A pseudospin-7/2 Bose gas with collision energies 0, 5, 3, 5: bounds for all particle numbers

N bosons share the 8 states of a pseudospin f = 7/2, such as the lowest Landau level of a sphere with 7 vortices. With n_F the number of pairs of total spin F = 1, 3, 5, 7,
H = 5 n₃ + 3 n₅ + 5 n₇.
Bound the ground-state energy E_N for every N, and the energy per pair e = lim 2E_N/N².

Bounds are rounded outwards (lower ones down, upper ones up). Gaps and percentages come from the printed numbers.

The energy per pair is linear in the fractions x_F of pairs with each F, and any condensate bounds it from above. In one Zeeman state the x_F are squared Clebsch–Gordan coefficients, and the energies are about 5 for |7/2⟩, 4.077 for |5/2⟩, 4.487 for |3/2⟩ and 3.608 for |1/2⟩. The lowest has x = (4/21, 2/11, 20/91, 175/429). Among all superpositions of two Zeeman states, the following have the two lowest interior minima. The state √p |5/2⟩ + √(1 − p) |−5/2⟩ has (53/13) p² + (53/13) (1 − p)² + (2777/546) p(1 − p), which is 7229/2184 ≤ 3.3100 at p = 1/2. The state √p |5/2⟩ + √(1 − p) |−3/2⟩ has (53/13) p² + (175/39) (1 − p)² + (1310/273) p(1 − p), which is 233600/70161 ≤ 3.3295 at p = 285/514. A search over all 8 amplitudes finds nothing below the best of these, so e ≤ 3.3100, with x ≈ (0.1488, 0.0947, 0.4730, 0.2835).

For k = 1, …, 7, the rank-k multipole's square, N + 2 Σ R_k(F) n_F with the 6j symbol R_k(F) = 8{7/2 7/2 F; 7/2 7/2 k}, isn't negative. So G_k = Σ R_k(F) x_F ≥ −1/(N − 1), which tends to 0. Minimizing over the x_F under such conditions bounds e from below. Start from e ≥ 0 at x₁ = 1, and each time impose the violated one that gains most. Bounds come from the unrounded minima.
1. G₃ = (−143 x₁ + 93 x₃ − 3 x₅ + 49 x₇)/231 is −13/21 there. Imposing G₃ ≥ 0 gives e ≥ 3.0296, at x₁ = 93/236 and x₃ = 143/236. In its place, G₁ (which was −0.94) would give 2.7314, G₆ (which was −0.33) would give 1.9642 and G₅ (which was −0.048) would give 0.3482.
2. G₁ = (−59 x₁ − 39 x₃ − 3 x₅ + 49 x₇)/63 is −0.744 there. Imposing G₁ ≥ 0 gives e ≥ 3.1153, at x₅ = 49/52 and x₇ = 3/52. In its place, G₄ (which was −0.12) would give 3.0370 and G₅ (which was −0.027) would give 3.0319.
3. G₂ = (85 x₁ + 5 x₃ − 55 x₅ + 49 x₇)/105 is −7/15 there. Imposing G₂ ≥ 0 gives e ≥ 3.3060, at x₁ ≈ 0.146, x₃ ≈ 0.093, x₅ ≈ 0.482 and x₇ ≈ 0.279.
All 7 now hold. As Σ x_F = 1,
5 x₃ + 3 x₅ + 5 x₇ = 2063/624 + (1045/208) G₃ + (9/16) G₁ + (85/208) G₂,
so for every N, (2063/624) N(N − 1) − (1247/208) N ≤ 2E_N ≤ (7229/2184) N(N − 1).

Unrounded, the best condensate has G₁ = 0, G₂ ≈ 0.0095, G₃ = 0, G₄ ≈ 0.24, G₅ ≈ 0.17, G₆ ≈ 0.058, G₇ ≈ 0.14. With its energy rounded up to 3.3100, the excess of 0.004 over 3.306 comes from the certificate's terms (multiplier times value in the unrounded state), led by (85/208)·0.00952 for G₂ (97%). The other 3% is rounding.

Any q of the bosons have at least the q-particle ground energy, so that energy per pair also bounds e. It can be taken for the plain H, or after subtracting the best multiples of the G_k.
q | levels | e ≥, plain | e ≥, with G_k | gap | time
2 | 4 | 0.0000 | 3.3060 | 0.60% | <1 ms
3 | 10 | 2.1608 | 3.3060 | 0.60% | 80 ms
4 | 24 | 2.1608 | 3.3060 | 0.60% | 0.1 s
6 | 94 | 2.6820 | 3.3060 | 0.60% | 0.1 s
8 | 289 | 2.8818 | 3.3060 | 0.60% | 0.3 s
Gaps are shares of 143/36 − 3.3100, the gain over the mean pair energy. So 3.3060 ≤ e ≤ 3.3100. With the energy capped at that upper bound, the linear program proves that the optimal condensate has 0.144 ≤ x₁ ≤ 0.149 and a spin per boson, √(15.75 G₁), of at most 0.34.

At finite N, the bounds on E_N are:
N | ≥ (same certificate) | ≥ (linear program at this N) | ≤ (diagonalization) | ≤ (condensate)
6 | 31.6 | 34.3 | 40.3 | 49.7
8 | 68.5 | 70.7 | 80.7 | 92.7
9 | 92.0 | 93.6 | 107.7 | 119.2
12 | 182.2 | 182.2 | 202.9 | 218.5
16 | 348.7 | 348.7 | 377.6 | 397.2